The spectral gap from a supersymmetric partner

(a) On the line let W = −(3/2)e^(−2x) + (1/2)e^(−x) + 3 and H₋ = −d²/dx² + W² − W′. Bound the gap Δ above its ground state.
(b) As in (a), with W = −3e^(−2x) + (1/2)e^(−x) + 3.

Bounds are rounded outwards (lower ones down, upper ones up). Percentages come from the rounded numbers as printed.

(a) With Q = d/dx + W, H₋ = Q†Q annihilates the normalizable exp(−∫W). QQ† has the same spectrum without that zero, so Δ is the lowest level of H = QQ† = −d²/dx² + V, with V = W² + W′. Put y = e^(−x) > 0, so that y′ = −y and V = 9y⁴/4 − 3y³/2 − 23y²/4 + 5y/2 + 9.

The Bakry–Émery bound Δ ≥ inf 2W′ says nothing, as 2W′ = 6y² − y gets down to about −0.042.

For real w(x), integrating ‖ψ′ + wψ‖² by parts gives H = A†A + U, with A = d/dx + w and U = V + w′ − w². As A†A ≥ 0, Δ ≥ inf U, and a number lies under U if the difference can be written with no negative term.

With w = by² + a, U = (9/4 − b²)y⁴ − 3y³/2 − (2ab + 2b + 23/4)y² + 5y/2 + 9 − a², and inf U is largest near a = 0.827 and b = −1.06. For w = 5/6 − y²,
  w′ = 2y² and w² = y⁴ − 5y²/3 + 25/36
  U = 5y⁴/4 − 3y³/2 − 25y²/12 + 5y/2 + 299/36
  U − 33/4 = 5y⁴/4 − 3y³/2 − 25y²/12 + 5y/2 + 1/18 = (y − 5/4)²(5y²/4 + 13y/8 + 5/192) + 5y/192 + 137/9216 ≥ 0
so Δ ≥ 33/4 = 8.25.

With w = ky² + by + a, U = (9/4 − k²)y⁴ − (2bk + 3/2)y³ − (2ak + b² + 2k + 23/4)y² + (−2ab − b + 5/2)y + 9 − a², and inf U is largest near a = 0.548, b = 0.747 and k = −1.50. For w = −3y²/2 + 3y/4 + 9/16,
  w′ = 3y² − 3y/4 and w² = 9y⁴/4 − 9y³/4 − 9y²/8 + 27y/32 + 81/256
  U = 3y³/4 − 13y²/8 + 29y/32 + 2223/256
  U − 2223/256 = 3y³/4 − 13y²/8 + 29y/32 = (3/4)y(y − 13/12)² + 5y/192 ≥ 0
so Δ ≥ 2223/256 > 8.68.

No orthogonality is needed for an upper bound on the partner. Take ψ = φ = y² e^(−5y/2), so that ψ′/φ = 5y/2 − 2. Averaging over the normalized φ², ⟨yⁿ⁺¹⟩/⟨yⁿ⟩ = (n + 4)/5, so ⟨y⟩ = 4/5, ⟨y²⟩ = 4/5, ⟨y³⟩ = 24/25 and ⟨y⁴⟩ = 168/125. Then
  kinetic = ⟨25y²/4 − 10y + 4⟩ = 5 − 8 + 4 = 1
  potential = ⟨9y⁴/4 − 3y³/2 − 23y²/4 + 5y/2 + 9⟩ = 378/125 − 36/25 − 23/5 + 2 + 9 = 998/125
and Δ ≤ 1 + 998/125 = 1123/125 < 8.99.

So 8.68 ≤ Δ ≤ 8.99, a gap of 3.5% of Δ itself. Numerically (uncertified) Δ ≈ 8.813. On the same scale the lower bounds 8.25 and 8.68 miss it by 6.4% and 1.5%, and the upper by 2.0%.

(b) Put y = e^(−x) > 0, so that y′ = −y and V = 9y⁴ − 3y³ − 47y²/4 + 5y/2 + 9.

The Bakry–Émery bound Δ ≥ inf 2W′ says nothing, as 2W′ = 12y² − y gets down to about −0.021.

With w = by² + a, U = (9 − b²)y⁴ − 3y³ − (2ab + 2b + 47/4)y² + 5y/2 + 9 − a², and inf U is largest near a = 0.884 and b = −2.36. For w = 9/10 − 5y²/2,
  w′ = 5y² and w² = 25y⁴/4 − 9y²/2 + 81/100
  U = 11y⁴/4 − 3y³ − 9y²/4 + 5y/2 + 819/100
  U − 49/6 = 11y⁴/4 − 3y³ − 9y²/4 + 5y/2 + 7/300 = y(y − 1)²(11y/4 + 5/2) + 7/300 ≥ 0
so Δ ≥ 49/6 > 8.16.

Take ψ = φ = y² e^(−4y), so that ψ′/φ = 4y − 2. Averaging over the normalized φ², ⟨yⁿ⁺¹⟩/⟨yⁿ⟩ = (n + 4)/8, so ⟨y⟩ = 1/2, ⟨y²⟩ = 5/16, ⟨y³⟩ = 15/64 and ⟨y⁴⟩ = 105/512. Then
  kinetic = ⟨16y² − 16y + 4⟩ = 5 − 8 + 4 = 1
  potential = ⟨9y⁴ − 3y³ − 47y²/4 + 5y/2 + 9⟩ = 945/512 − 45/64 − 235/64 + 5/4 + 9 = 3953/512
and Δ ≤ 1 + 3953/512 = 4465/512 < 8.73.

So 8.16 ≤ Δ ≤ 8.73, a gap of 6.7% of Δ itself. Numerically (uncertified) Δ ≈ 8.558. On the same scale the lower bound misses it by 4.7%, and the upper by 2.0%.